A ground-state bootstrap for a spin-½ chain with YXY and Z terms

Each site n ∈ ℤ has a spin ½, with Pauli matrices Xₙ, Yₙ, Zₙ, and

H = Σₙ [YₙXₙ₊₁Yₙ₊₂ − 2 Zₙ].

Without a trial state, bound ⟨Zₙ⟩ and the energy per site, e, in every translation-invariant ground state.

Bounds are rounded outwards (lower ones down, upper ones up). Widths and percentages come from the printed bounds.

A ground state is stationary and no local operator A can lower its energy, so ⟨[H, A]⟩ = 0 and ⟨A†[H, A]⟩ ≥ 0. Here

[H, Xₙ] = 2i(−2Yₙ − Yₙ₋₂Xₙ₋₁Zₙ − ZₙXₙ₊₁Yₙ₊₂),
[H, Yₙ] = 2i(2Xₙ + Yₙ₋₁ZₙYₙ₊₁),
[H, Zₙ] = 2i(Yₙ₋₂Xₙ₋₁Xₙ − Yₙ₋₁YₙYₙ₊₁ + XₙXₙ₊₁Yₙ₊₂).

A semidefinite program over locally translation-invariant density matrices on four spins gives only ⟨Zₙ⟩ ≥ −1. Each line adds one equation, or the real part of one inequality, rescaled and with its strings translated to the origin. It was picked for its gain and brevity, from up to 12 violated ones tried at that step. Its value at the previous optimum and the program's new bound follow. Any last steps that gained almost nothing are left out.
- A = X₁Y₂ + Y₁X₂ + iY₁Y₂: ⟨5Z₁ − 2Z₁Z₂ − Y₁X₂Y₃⟩ ≥ 2 (was −7.00), and now ⟨Zₙ⟩ ≥ −0.040.
- A = 2X₂ + 2iY₂ + iZ₁Y₂: ⟨5Z₁ + 4Z₁Z₂ − 7Y₁X₂Y₃ + 2Y₁Y₂X₃⟩ ≥ 8 (was 0.59), and now ⟨Zₙ⟩ ≥ 0.258.
- A = Y₁Y₂Y₃: ⟨Z₁ + 2X₁Y₂Y₃ + 2Y₁X₂Y₃ + 2Y₁Y₂X₃ + Y₁Z₂Y₄ + Y₁Z₃Y₄⟩ = 0 (was −1.22), and now ⟨Zₙ⟩ ≥ 0.420.
- A = X₁ + iY₁: ⟨4Z₁ − 3Y₁X₂Y₃⟩ ≥ 4 (was 3.77), and now ⟨Zₙ⟩ ≥ 0.504.

Starting afresh from ⟨Zₙ⟩ ≤ 1:
- A = Y₁Y₂Y₃: ⟨Z₁ + 2X₁Y₂Y₃ + 2Y₁X₂Y₃ + 2Y₁Y₂X₃ + Y₁Z₂Y₄ + Y₁Z₃Y₄⟩ = 0 (was 1.00), and now ⟨Zₙ⟩ ≤ 0.974.

Starting afresh from e ≤ 2.104:
- A = Y₁X₂ + iY₁Y₂: ⟨8Z₁ − 4Z₁Z₂ − 3Y₁X₂Y₃⟩ ≥ 4 (was −11.98), and now e ≤ 0.001.
- A = 2X₁ + 2iY₁ + iY₁Z₂: ⟨5Z₁ + 4Z₁Z₂ + 2X₁Y₂Y₃ − 7Y₁X₂Y₃⟩ ≥ 8 (was −4.00), and now e ≤ −1.361.
- A = X₁ + iY₁: ⟨4Z₁ − 3Y₁X₂Y₃⟩ ≥ 4 (was 3.66), and now e ≤ −1.566.

The state may be averaged over complex conjugation and over the Pauli strings that commute with H, which settles many equations. With the remaining ones that fit the window (for single strings A within it), and the inequalities of all A on k adjacent spins, the bounds are as follows. Widths are those of e, relative to the estimate |e| ≈ 2.08584 from the trial state below.

spins | k | equations | ⟨Zₙ⟩ | e | width / |e| | time
3 | 1 | 0 | 0.316 to 1 | −2.237 to −1.581 | 31% | 0.07 s
4 | 2 | 1 | 0.689 to 0.974 | −2.104 to −1.874 | 11% | 0.1 s
5 | 3 | 5 | 0.871 to 0.962 | −2.093 to −2.030 | 3.0% | 0.3 s
6 | 4 | 32 | 0.943 to 0.959 | −2.0930 to −2.081 | 0.58% | 5 s

A matrix-product state of bond dimension 16 has ⟨Zₙ⟩ = 0.9543 and proves e ≤ −2.08584. On six spins:

conditions | ⟨Zₙ⟩
equations only | −0.959 to 0.959
equations, k = 1 | 0.688 to 0.959
equations, k = 2 | 0.830 to 0.959
equations, k = 3 | 0.914 to 0.959
equations, k = 4 | 0.943 to 0.959
e ≤ −2.08584 only | 0.906 to 0.971
equations, k = 4, e ≤ −2.08584 | 0.943 to 0.955

The interval from commutators, of width 0.016, is 4.1 times narrower than the one from the trial energy, of width 0.065. On six spins positivity alone gives e ≥ −2.0930, and commutators add nothing to these digits. Without a trial state, the best bounds are 0.943 ≤ ⟨Zₙ⟩ ≤ 0.959 and −2.0930 ≤ e ≤ −2.081. They come from the first table's row for six spins. The programs' certificates are not printed.